The order of the low levels of He₂H₂⁴⁺ (triangle with a long tail, R = 1.5 bohr)

Two electrons move in the continuum around fixed nuclei: He(1), He(2) and H(1) form an equilateral triangle of side R, and H(2) is a distance 2R beyond H(1), on the line from the triangle's centre, where R = 1.5. In atomic units Ĥ = h₁ + h₂ + 1/r₁₂, with h = −∇²/2 − 2/r_He(1) − 2/r_He(2) − 1/r_H(1) − 1/r_H(2). Energies omit the nuclear repulsion, 2·2/1.5 + 4/1.5 + 1/3 + 2·2/4.364 ≈ 6.583. The point group is C2v, with He(1) at (0, 0.75, −0.93), He(2) at (0, −0.75, −0.93), H(1) at (0, 0, 0.37) and H(2) at (0, 0, 3.37). Levels are numbered 1¹A₁, 2¹A₁, … in each sector. How much of their order can be proved?

Bounds are rounded outwards (lower ones down, upper ones up). Gaps come from the printed numbers.

The states of h below −0.87 are counted by the eigenvalues above 1 of its Birman–Schwinger kernel. Expanding that in 2024 Sturmians, with a bound on the rest, shows that eigenvalue number 29 is at most 0.982, so there are only 28: 12×a₁ + 7×b₂ + 6×b₁ + 3×a₂. Gaussian orbitals |i⟩ approximate those, and 2×b₁ + 4×a₁ + 2×b₂ + a₂ more allow for correlation. Bounds on their residuals prove h ≥ Σ eᵢ|i⟩⟨i| − 0.87(1 − P), where P projects on all 37. These are the main ones used below, with their radius about the centre of charge, their mean inverse distance from each kind of centre (which shows where they sit) and their e:

orbital | √⟨r²⟩ | ⟨1/r_He(1)⟩ | ⟨1/r_H(1)⟩ | ⟨1/r_H(2)⟩ | e
1a₁ | 1.26 | 1.36 | 0.79 | 0.24 | −4.621
1b₂ | 1.44 | 1.45 | 0.65 | 0.23 | −3.682
2a₁ | 1.32 | 0.73 | 1.31 | 0.31 | −2.855
1b₁ | 1.75 | 0.69 | 0.63 | 0.24 | −2.362
3a₁ | 2.5 | 0.53 | 0.50 | 0.35 | −1.983
4a₁ | 2.4 | 0.58 | 0.50 | 0.41 | −1.807
2b₂ | 2.1 | 0.56 | 0.60 | 0.30 | −1.774

Without repulsion a configuration has its bare energy, the sum of its e. A state with an electron outside P is only known to lie above −4.621 − 0.87 = −5.491, a ceiling on every bound from these orbitals. Bazley's projection restores part of the repulsion: by Cauchy–Schwarz, 1/r₁₂ is at least the operator that is (Q r₁₂ Q)⁻¹ on a set Q of configurations and 0 elsewhere, so that replacement lowers every level. Here Q holds all 1369 products, and the true Ĥ in the same space gives upper bounds (41 s). Each gap is relative to the level's distance below the one-electron ion at −4.617.

level | leading configuration (uncertified) | its bare energy | lower | upper | gap
1¹A₁ | (1a₁)² 96% | −4.621 − 4.621 = −9.242 | −8.320 | −8.270 | 1.4%
1³B₂ | 1a₁ 1b₂ over 99% | −4.621 − 3.682 = −8.303 | −7.664 | −7.644 | 0.66%
1¹B₂ | 1a₁ 1b₂ 95% | −4.621 − 3.682 = −8.303 | −7.193 | −7.092 | 4.1%
1³A₁ | 1a₁ 2a₁ 98% | −4.621 − 2.855 = −7.476 | −6.885 | −6.863 | 0.98%
2¹A₁ | 1a₁ 2a₁ 86% | −4.621 − 2.855 = −7.476 | −6.786 | −6.741 | 2.1%
3¹A₁ | (1b₂)² 80% | −3.682 − 3.682 = −7.364 | −6.470 | −6.387 | 4.7%
1³B₁ | 1a₁ 1b₁ 97% | −4.621 − 2.362 = −6.983 | −6.400 | −6.383 | 0.96%
1¹B₁ | 1a₁ 1b₁ 94% | −4.621 − 2.362 = −6.983 | −6.314 | −6.281 | 2.0%
2³A₁ | 1a₁ 3a₁ 74% | −4.621 − 1.983 = −6.604 | −6.195 | −6.181 | 0.90%
4¹A₁ | 1a₁ 3a₁ 57% | −4.621 − 1.983 = −6.604 | −6.168 | −6.145 | 1.5%
3³A₁ | 1a₁ 4a₁ 37% | −4.621 − 1.807 = −6.428 | −6.043 | −6.030 | 0.92%
2¹B₂ | 1a₁ 2b₂ 55% | −4.621 − 1.774 = −6.395 | −6.008 | −5.993 | 1.1%
5¹A₁ | 1a₁ 3a₁ 33% | −4.621 − 1.983 = −6.604 | −6.002 | −5.974 | 2.1%
2³B₂ | 1b₂ 2a₁ 51% | −3.682 − 2.855 = −6.537 | −5.980 | −5.959 | 1.6%
3³B₂ | 1a₁ 2b₂ 47% | −4.621 − 1.774 = −6.395 | −5.925 | −5.905 | 1.6%
4³A₁ | 1a₁ 4a₁ 49% | −4.621 − 1.807 = −6.428 | −5.884 | −5.856 | 2.3%

The same calculation puts every other level at −5.838 or above, so exactly 8·1 + 8·3 = 32 states lie lower, counting each level's spin and spatial degeneracy. The proved order is 1¹A₁ < 1³B₂ < 1¹B₂ < 1³A₁ < 2¹A₁ < {3¹A₁, 1³B₁} < 1¹B₁ < 2³A₁ < 4¹A₁ < 3³A₁ < {2¹B₂, 5¹A₁, 2³B₂} < 3³B₂ < 4³A₁, with chains of overlapping enclosures in braces. Within braces, 2¹B₂ lies below 2³B₂. Repulsion puts 2¹B₂ below 2³B₂, although 1a₁ 2b₂ starts 0.142 above 1b₂ 2a₁.

Separate Temple–Lehmann bounds with correlated Gaussians narrow 1¹A₁ to [−8.2747111, −8.2746995], 1³B₂ to [−7.64528239, −7.64527347] and 1¹B₂ to [−7.1034314, −7.1033947].

Where one configuration makes up at least half of both a triplet and a singlet of the same symmetry, the best of these enclosures test Hund's rule. The means are those of the pure configuration in each spin:

configuration | levels | ⟨r₁₂⟩ | ⟨1/r₁₂⟩ | singlet − triplet | lower level
1a₁ 1b₂ | 1³B₂, 1¹B₂ | 1.69, 1.02 | 0.665, 1.33 | [0.54184207, 0.54188769] | triplet
1a₁ 2a₁ | 1³A₁, 2¹A₁ | 1.82, 1.56 | 0.630, 0.835 | [0.077, 0.144] | triplet
1a₁ 1b₁ | 1³B₁, 1¹B₁ | 1.86, 1.65 | 0.623, 0.775 | [0.069, 0.119] | triplet
1a₁ 3a₁ | 2³A₁, 4¹A₁ | 2.52, 2.46 | 0.475, 0.566 | [0.013, 0.050] | triplet